Electrons at fillings 1/5, 1/3 and 1/2 of a Landau level that is 90% n = 1 and 10% n = 0, with bare Coulomb repulsion

Spin-polarized electrons on the infinite plane are confined to a Landau level that is 90% n = 1 and 10% n = 0, with ν particles per flux quantum. Lengths are in magnetic lengths ℓ, and energies in e²/ℓ. The pair potential is v(r) = 1/r, with transform v̂(k) = 2π/k. The level's form factor is F = 1 − (9/20)x, with x = k². We bound ε, the least interaction energy per particle less the uniform mean field, in this projected model.

Bounds are rounded outwards: lower ones and their terms down, and upper ones (the trial states' energies) up. Gaps and percentages come from the printed numbers.

The guiding centres Rⱼ have a structure factor s = ⟨|Σⱼ exp(ik·Rⱼ)|²⟩/N ≥ 0, averaged over angles and without the mean density's peak. Write x = k² and [f] = ∫s f exp(−x/2) dx. A particle has on average aₘ = 2ν − 2(−1)ᵐ + [Lₘ] ≥ 0 partners of relative angular momentum m, with Laguerre's Lₘ(x). The statistics make aₘ = 0 for even m. With U = (1 − (9/20)x)²/(2√x), ε = ε₀ + [U]/2, where ε₀ = −½∫U exp(−x/2) dx = −0.44336, rounded down. Since s ≥ 0, any W ≤ U has [W] ≤ [U]. A certificate is a W whose moment the constraints bound from below. Interval arithmetic proves each inequality for all x > 0.

Those are the pair constraints. For three-fermion operators O, ⟨O†O + OO†⟩ ≥ 0 gives matrix conditions on the same unknowns. T2 is for a pair with odd m and a hole with angular momentum j about it, up to some m + j. Its diagonal is aₘ/4 + [ψ] ≥ 1, where ψ = 2(i!/(i + l)!) xˡ Lᵢ⁽ˡ⁾(x)² exp(−x/2), i = min(m, j) and l = |m − j|. T1 is for three particles, up to some total angular momentum, and starts with 3a₁ + a₃ ≥ 16 − 16/(3ν).

ν = 1/5.
W = 0.173L₀ + 0.065L₁ + 0.1L₂ + 0.019L₃ = 0.357 − 0.322x + 0.157x²/2 − 0.019x³/6 ≤ U

x | 0.5 | 1 | 1.8 | 4 | 7.6 | 10 | 15
U | 0.4247 | 0.1512 | 0.0135 | 0.1600 | 1.062 | 1.937 | 4.268
W | 0.2152 | 0.1103 | 0.0133 | 0.1223 | 1.054 | 1.820 | 2.502

So [W] = 0.378 − 0.714ν + 0.065a₁ + 0.019a₃, and ε ≥ −0.44336 + 0.11760 = −0.32576.

ν = 1/3. Use T2 for m = 1 and j = 2, with ψ = x(2 − x)² exp(−x/2). The optimum with pair constraints alone violates it, with a₁/4 + [ψ] = 0.767.
W = 0.1038L₀ + 0.027975L₁ + 0.072L₂ + 0.0057L₃ + 0.0243ψ = 0.209475 − 0.189075x + 0.0891x²/2 − 0.0057x³/6 + 0.0243ψ ≤ U

x | 0.5 | 1 | 2.4 | 4 | 5.7 | 12.5
U | 0.4247 | 0.1512 | 0.0021 | 0.1600 | 0.5129 | 3.025
W | 0.1472 | 0.0787 | 0.0020 | 0.1578 | 0.5129 | 3.016

So [W] = 0.30855 − 0.41895ν + 0.0219a₁ + 0.0057a₃ + 0.0243(a₁/4 + [ψ] − 1), and ε ≥ −0.44336 + 0.08445 = −0.35891.

ν = 1/2. Use T2 for m = 1 and j = 2, with ψ = x(2 − x)² exp(−x/2). The optimum with pair constraints alone violates it, with a₁/4 + [ψ] = 0.752.
W = 0.133L₀ + 0.041L₁ + 0.086L₂ + 0.013L₃ + 0.008ψ = 0.273 − 0.252x + 0.125x²/2 − 0.013x³/6 + 0.008ψ ≤ U

x | 0.5 | 1 | 2.1 | 4 | 7.5 | 10 | 15
U | 0.4247 | 0.1512 | 0.0010 | 0.1600 | 1.030 | 1.937 | 4.268
W | 0.1694 | 0.0862 | −0.0006 | 0.1437 | 1.027 | 1.871 | 3.254

So [W] ≥ 0.13433 + 0.008(a₁/4 + [ψ] − 1) + 0.013(3a₁ + a₃ − 16/3), and ε ≥ −0.44336 + 0.06716 = −0.37620.

Upper bounds come from Hartree–Fock states. Uniform occupation gives νε₀, and each density wave adds its direct energy less its exchange.

State | ν = 1/5 | ν = 1/3 | ν = 1/2
uniform occupation | −0.0886 | −0.1477 | −0.2216
stripes | −0.2543 (period 5.3) | −0.3016 (period 4.8) | −0.3407 (period 4.7)
triangular Wigner crystal | −0.2921 | −0.3214 | −0.3425
triangular crystal of 2-particle bubbles | −0.2268 | −0.3053 | −0.3464
triangular crystal of 3-particle bubbles | – | −0.2677 | −0.3373

Optimized lower bounds follow, first from the pair constraints up to a given m, and last with one group of them left out.

Constraints | ν = 1/5 | ν = 1/3 | ν = 1/2 | Time
s ≥ 0 alone | −0.4434 | −0.4434 | −0.4434 | –
m ≤ 1 | −0.4434 | −0.4434 | −0.4434 | 0.05 s
m ≤ 3 | −0.3249 | −0.3624 | −0.3866 | 0.07 s
m ≤ 5 | −0.3133 | −0.3624 | −0.3832 | 0.08 s
m ≤ 7 | −0.3116 | −0.3624 | −0.3832 | 0.08 s
m ≤ 11 | −0.3116 | −0.3608 | −0.3818 | 0.1 s
m ≤ 15 | −0.3113 | −0.3601 | −0.3816 | 0.1 s
m ≤ 19 | −0.3111 | −0.3601 | −0.3815 | 0.1 s
pairs and T1 to 15 | −0.3111 | −0.3601 | −0.3713 | 0.2 s
pairs and T2 to 4 | −0.3111 | −0.3567 | −0.3793 | 0.2 s
pairs and T2 to 10 | −0.3106 | −0.3471 | −0.3715 | 0.4 s
pairs and T1 to 15 and T2 to 16 | −0.3091 | −0.3447 | −0.3681 | 1.1 s
m ≤ 19 without the statistics' zeros | −0.3113 | −0.3618 | −0.3864 | –
m ≤ 19 without aₘ ≥ 0 | −0.3444 | −0.3609 | −0.3815 | –

With gaps relative to the best trial state's gain over uniform occupation:
At ν = 1/5, −0.3091 ≤ ε ≤ −0.2921 (8.4%); T1 and T2 close 11% of the gap that pairs leave.
At ν = 1/3, −0.3447 ≤ ε ≤ −0.3214 (13%); T1 and T2 close 40% of the gap that pairs leave.
At ν = 1/2, −0.3681 ≤ ε ≤ −0.3464 (17%); T1 and T2 close 38% of the gap that pairs leave.

The first amplitudes at the relaxations' optima are uncertified, and 0 means under 0.0005.

m | 1 | 3 | 5 | 7
pseudopotential Vₘ | 0.441 | 0.310 | 0.231 | 0.193
ν = 1/5: aₘ with pair constraints | 0 | 0 | 0 | 0.83
with T1 and T2 | 0 | 0 | 0.32 | 1.19
in the best trial state | 0.01 | 0.17 | 0.71 | 1.38
ν = 1/3: aₘ with pair constraints | 0.12 | 0 | 5.10 | 1.19
with T1 and T2 | 0.04 | 1.33 | 2.47 | 1.37
in the best trial state | 0.28 | 1.40 | 2.08 | 1.52
ν = 1/2: aₘ with pair constraints | 1.21 | 0.65 | 5.03 | 1.89
with T1 and T2 | 1.20 | 1.75 | 2.55 | 1.70
in the best trial state | 1.45 | 1.64 | 2.27 | 2.47